The hyperfine ground state of an organic radical with 27 nuclei

A spin 1/2, S₁, has H = Σ A S₁·I (model values, MHz) with 1 × ¹⁴N (I = 1, A = 40), 6 × ²H (I = 1, A = 8), 3 × ¹⁹F (I = 1/2, A = 6), 2 × ¹H (I = 1/2, A = 4), 9 × ¹⁹F (I = 1/2, A = 3) and 6 × ¹⁹F (I = 1/2, A = −1). Bound the lowest energy E₀.

Bounds are rounded outwards (lower ones down, upper ones up), term by term in the sums for δ. Errors come from the printed bounds.

E₀ is at least the sum of the minima of H's parts, and for spins a ≤ b a dot product lies between −a(b+1) and ab. Nucleus by nucleus, E₀ ≥ −40×(1/2)×(1 + 1) − 6×8×(1/2)×(1 + 1) − 3×6×(1/2)×(1/2 + 1) − 2×4×(1/2)×(1/2 + 1) − 9×3×(1/2)×(1/2 + 1) − 6×1×(1/2)×(1/2) = −129.25.

Call the groups' total spins S₂ to S₇. A star of bonds has no sign problem, so by Perron–Frobenius the ground state has each at its largest size, K = 1 for S₂, 6×1 = 6 for S₃, 3×1/2 = 3/2 for S₄, 2×1/2 = 1 for S₅, 9×1/2 = 9/2 for S₆ and 6×1/2 = 3 for S₇. Lieb–Mattis gives its total spin, S = |1 + 6 + 3/2 + 1 + 9/2 − 3 − 1/2| = 21/2. The collinear state gives E₀ ≤ −(1/2)×(40×1 + 8×6 + 6×3/2 + 4×1 + 3×9/2 + 1×3) = −58.75, and group by group E₀ ≥ −40×(1/2)×(1 + 1) − 8×(1/2)×(6 + 1) − 6×(1/2)×(3/2 + 1) − 4×(1/2)×(1 + 1) − 3×(1/2)×(9/2 + 1) − 1×(1/2)×3 = −89.25.

Slice the couplings into nested layers, each with one coupling to a sum of spins S(…):
  32 S₁·S₂ ≥ −32×(1/2)×(1 + 1) = −32
  2 S₁·S(2,3) ≥ −2×(1/2)×(7 + 1) = −8
  2 S₁·S(2,3,4) ≥ −2×(1/2)×(17/2 + 1) = −9.5
  S₁·S(2,3,4,5) ≥ −1×(1/2)×(19/2 + 1) = −5.25
  3 S₁·S(2…6) ≥ −3×(1/2)×(14 + 1) = −22.5
  −S₁·S₇ ≥ −1×(1/2)×3 = −1.5
So E₀ ≥ −78.75.

The negative couplings give at least −1.5, and the positive ones can be treated better. For spin 1/2 and A > 0 the ground state has every group up and the central spin down, mixed with single flip-flops. Its energy is −ΣAK/2 − δ, where the secular equation reads δ = Σ A²K/(2ΣAK + 2δ − A). Here 2ΣAK = 229 and A²K = 40²×1 = 1600, 8²×6 = 384, 6²×3/2 = 54, 4²×1 = 16, 3²×9/2 = 40.5. The right side falls with δ, so upper and lower bounds alternate, starting from half the largest A:
  δ ≤ 20 gives δ ≥ 1600/229 + 384/261 + 54/263 + 16/265 + 40.5/266 ≥ 6.986 + 1.471 + 0.205 + 0.06 + 0.152 = 8.874
  δ ≥ 8.874 gives δ ≤ 1600/206.748 + 384/238.748 + 54/240.748 + 16/242.748 + 40.5/243.748 ≤ 7.739 + 1.609 + 0.225 + 0.066 + 0.167 = 9.806
  δ ≤ 9.806 gives δ ≥ 1600/208.612 + 384/240.612 + 54/242.612 + 16/244.612 + 40.5/245.612 ≥ 7.6697 + 1.5959 + 0.2225 + 0.0654 + 0.1648 = 9.7183
  δ ≥ 9.7183 gives δ ≤ 1600/208.4366 + 384/240.4366 + 54/242.4366 + 16/244.4366 + 40.5/245.4366 ≤ 7.6762 + 1.5971 + 0.2228 + 0.0655 + 0.1651 = 9.7267
So E₀ ≥ −1.5 − (229/4 + 9.7267) = −68.4767.

From above, couple spins of sizes a and b to c (a ⊗ b → c), step by step. In a coupled state Sᵢ acts as gᵢS(X) (projection theorem), with g = 1 at first. Joining X to Y adds the energy G times the product S(X)·S(Y), where G = Σ A gᵢgⱼ over the bonds between them:
  Align S(1,7) to 7/2: g = 1/7 for spin 1/2 and 6/7 for spin 3, inner bonds −1×1.5 = −1.5.
  Align S(3,4,5,6) to 13: g = 1/13 for spin 1, 3/26 for spin 3/2, 9/26 for spin 9/2 and 6/13 for spin 6.
  S(1,7) with S₂, 7/2 ⊗ 1 → 5/2: product (8.75 − 15.75 − 2)/2 = −4.5, G = 40×(1/7) = 40/7, energy −180/7; g scales by (15.75 − 4.5)/8.75 = 9/7 and −2/7.
  S(1,2,7) with S(3,4,5,6), 5/2 ⊗ 13 → 21/2: product (120.75 − 8.75 − 182)/2 = −35, G = 8×(9/49)×(6/13) + 6×(3/26)×(9/49) + 4×(1/13)×(9/49) + 3×(9/49)×(9/26) = 1341/1274, energy −6705/182.
So E₀ ≤ −1.5 − 180/7 − 6705/182 = −5829/91, with S = 21/2.

Diagonalizing 821 states certifies −68.329 ≤ E₀ ≤ −68.328 MHz. Measured from the upper end, and relative to the 9.578 that it gains below the collinear state, the errors are 636% for nuclei, 218% for groups, 109% for layers, 1.6% for δ and 45% for the coupled state. At total Sᶻ = 21/2, ⟨Sᶻ⟩ ≈ −0.410 for S₁, 0.913 for S₂, 5.860 for S₃, 1.468 for S₄, 0.982 for S₅, 4.426 for S₆ and −2.738 for S₇, which add up to it apart from rounding.